Weighted clusters for the SU(4) Heisenberg model on the kagome lattice with bonds across the hexagons, J = (0.2, 1)

SU(4) spins, each with four colours, sit on the infinite kagome lattice with bonds across the hexagons. Its 2D cell has three sites (A1 to A3), and A2(0,1) is A2 shifted by (0,1) cells. Each cell's nine bonds form two symmetry classes:
class 1, J₁ = 0.2: A1–A2, A1–A2(0,1), A1–A3, A1–A3(−1,1), A2–A3, A2–A3(−1,0) (making a connected net)
class 2, J₂ = 1: A1–A1(1,0), A2–A2(1,−1), A3–A3(0,1) (diameters of the hexagons, making chains)
H = Σ J Pᵢⱼ counts each bond once. Pᵢⱼ swaps two sites' colours. Bound the ground-state energy per site, e.

Bounds are rounded outwards (lower ones down, upper ones up), and a tiny safety margin can shift even round values. Unless stated otherwise, gaps and percentages come from the printed numbers.

Let p₁, p₂ be the means of ⟨P⟩ over each class. Then e = 0.4 p₁ + p₂. The contents of Young diagrams with at most four rows show p₂ ≥ −1 on a bond and 4p₁ + 2p₂ ≥ −3 on a six-arm star (A1, A2, A3, A1(1,0), A1(−1,0), A2(0,1), A3(−1,1)). Multiplying by 0.8 and 0.1 and summing gives e ≥ −1.1000.

Any state bounds e from above. These repeat a unit along the given cell vectors, perhaps with commuting or disjoint gates on top, so that interval arithmetic can evaluate them on the infinite lattice.
optimized unit | repeated by | e ≤
nine unentangled spins | (1,1) (1,−2) | 10⁻⁶
two 8-site and two 4-site clusters | (3,−2) (1,2) | −0.6316
two 8-site and two 4-site clusters joined by four 2-site gates | (3,−2) (1,2) | −0.6788

For Anderson's cluster bound, spread one cell's total couplings, 1.2 for p₁ and 3 for p₂, over the matching terms in a cluster, to make an operator W. Averaged over its symmetry copies, ⟨W⟩ = 3e in the ground state, so e ≥ λ/3 for its lowest eigenvalue λ. The weights can be tuned, and other terms added with weights that cancel over equivalent places, since neither changes that average. These are five of 36 clusters tried with tuned weights, each the best trade-off of bound and simplicity in its size range, except IV, picked as a weaker contrast:
I, a class-1 bond with one of its nine neighbours and two further sites: A1, A2, A3, A3(0,1), A3(0,−1)
II, a class-1 bond with five of its nine neighbours: A1, A2, A3, A1(−1,0), A2(−1,1), A1(1,0), A2(1,−1)
III, a square with two of its twelve neighbours and two further sites: A1, A3, A3(0,1), A1(1,0), A2(1,0), A2(0,1), A2(2,−1), A2(−1,2)
IV, a class-2 bond with six of its ten neighbours: A1, A1(1,0), A1(−1,0), A1(2,0), A2, A3(1,0), A2(1,1), A3(−1,1)
V, a square with two of its twelve neighbours and four further sites: A1, A3, A3(0,1), A1(1,0), A2(1,0), A2(0,1), A2(2,−1), A2(−1,2), A2(3,−2), A2(−2,3)

The table has certified lower bounds on e, with the number of free weights in brackets. The gap is from a row's best bound to the best trial state's energy, relative to 1.0288, that state's depth below the infinite-temperature energy 0.35.
cluster | sites | bonds by class | equal weights | tuned weights | added pair terms | added three-site terms | gap | seconds
I | 5 | 3+2 | −1.2045 | −1.1461 (1) | none free | none free | 45% | 0.2
II | 7 | 4+4 | −1.0692 | −1.0210 (3) | −1.0000 (5) | −0.9978 (10) | 31% | 0.9
III | 8 | 6+5 | −1.0837 | −0.9565 (3) | −0.9543 (4) | −0.9506 (7) | 26% | 0.9
IV | 8 | 4+3 | −1.0754 | −0.9792 (1) | −0.9790 (2) | none free | 29% | 0.6
V | 10 | 6+7 | −1.0096 | −0.8899 (4) | −0.8800 (7) | not run | 20% | 4
On V, tuned weights close 36% of the gap from −1.0096 and added pair terms 3.0%.

Number the sites of V from 1 to 10. Each row's terms share its weight evenly.
for | terms | equal weight | mean in a ground state of that W | tuned weight
p₁ | 1–2, 3–4 | 0.4 | −0.953 | 0.09
p₁ | 1–6, 2–5, 3–6, 4–5 | 0.8 | 0.037 | 1.11
p₂ | 1–4, 2–3 | 6/7 | −0.955 | 0.28
p₂ | 5–6 | 3/7 | −0.719 | 1.13
p₂ | 5–7, 6–8 | 6/7 | −0.843 | 1.13
p₂ | 7–9, 8–10 | 6/7 | −0.966 | 0.46
Equal weights let p₁ be −0.953 on 1–2 but 0.037 on the equivalent 1–6. Tuning gives these two terms the weights 0.045 and 0.28, and both means become −0.270 in a mixture of the tuned W's lowest states. For the Young diagrams [3,3,2,2], [4,4,1,1], [4,3,2,1], [4,2,2,2], [3,3,3,1], W's lowest levels are −2.6702, −2.6677, −2.6153, −2.6024, −2.5734, and no other sector goes below the least of them. With these rounded weights, interval Cholesky factorization proves W ≥ −2.6702, so e ≥ −0.8901. The table's −0.8899 comes from a separate certificate, with the weights tuned to seven decimals.

That optimum still tells apart operators that the lattice makes equivalent. Added terms equalize the sets (a), (b) and (c) in turn.
set | added terms | mean just before its turn | weight
(a) | P on 5–8, 6–7 | −0.337 | −0.199
(a) | P on 5–9, 6–10 | −0.196 | 0.199
(b) | P on 1–3, 2–4 | −0.362 | −0.038
(b) | P on 1–5, 2–6, 3–5, 4–6 | 0.269 | 0.038
(c) | P on 5–10, 6–9 | 0.252 | 0.035
(c) | P on 7–8 | −0.040 | −0.035
The six earlier weights are now 0.145, 1.055, 0.351, 1.266, 1.273, 0.11. With this rounding, W ≥ −2.6401, so e ≥ −0.8801, a gain of 0.01. With unrounded weights, the three steps bring 45%, 39% and 16% of the gain. The table's −0.8800 comes from a separate certificate, with the weights tuned to seven decimals.

The best lower bound is the table's entry for V with added pair terms, whose certificate isn't printed. So −0.8800 ≤ e ≤ −0.6788, which is 0.6788 to 0.8800 below the unentangled state's 0.
uncertified mean | optimum of cluster V | best trial state | difference × coefficient in e
p₁ | −0.2178 | 0.2396 | 0.1830
p₂ | −0.7928 | −0.7747 | 0.0181
The last column adds up to 0.2011, which differs from cluster V's gap of 0.2012 owing to rounding.

Retuning cluster III, without added terms, at other values of J₁ gives these bounds, beside its uncertified means:
J₁ | e ≥ | p₁ | p₂
−0.4 | −1.3741 | 0.62 | −0.88
−0.2 | −1.1502 | 0.49 | −0.96
0 | −1.0001 | 0.25 | −1.00
0.4 | −1.0722 | −0.38 | −0.77
0.6 | −1.2395 | −0.45 | −0.69
1 | −1.6605 | −0.64 | −0.39
Used as a trial state at another J₁, the original ground state has energy e + (2p₁)(J₁ − 0.2), which can't be below that row's bound. Since e ≤ −0.6788, J₁ = 1 gives p₁ ≥ (−1.6605 + 0.6788)/1.6 ≥ −0.614 and J₁ = −0.4 gives p₁ ≤ (−1.3741 + 0.6788)/(−1.2) ≤ 0.580.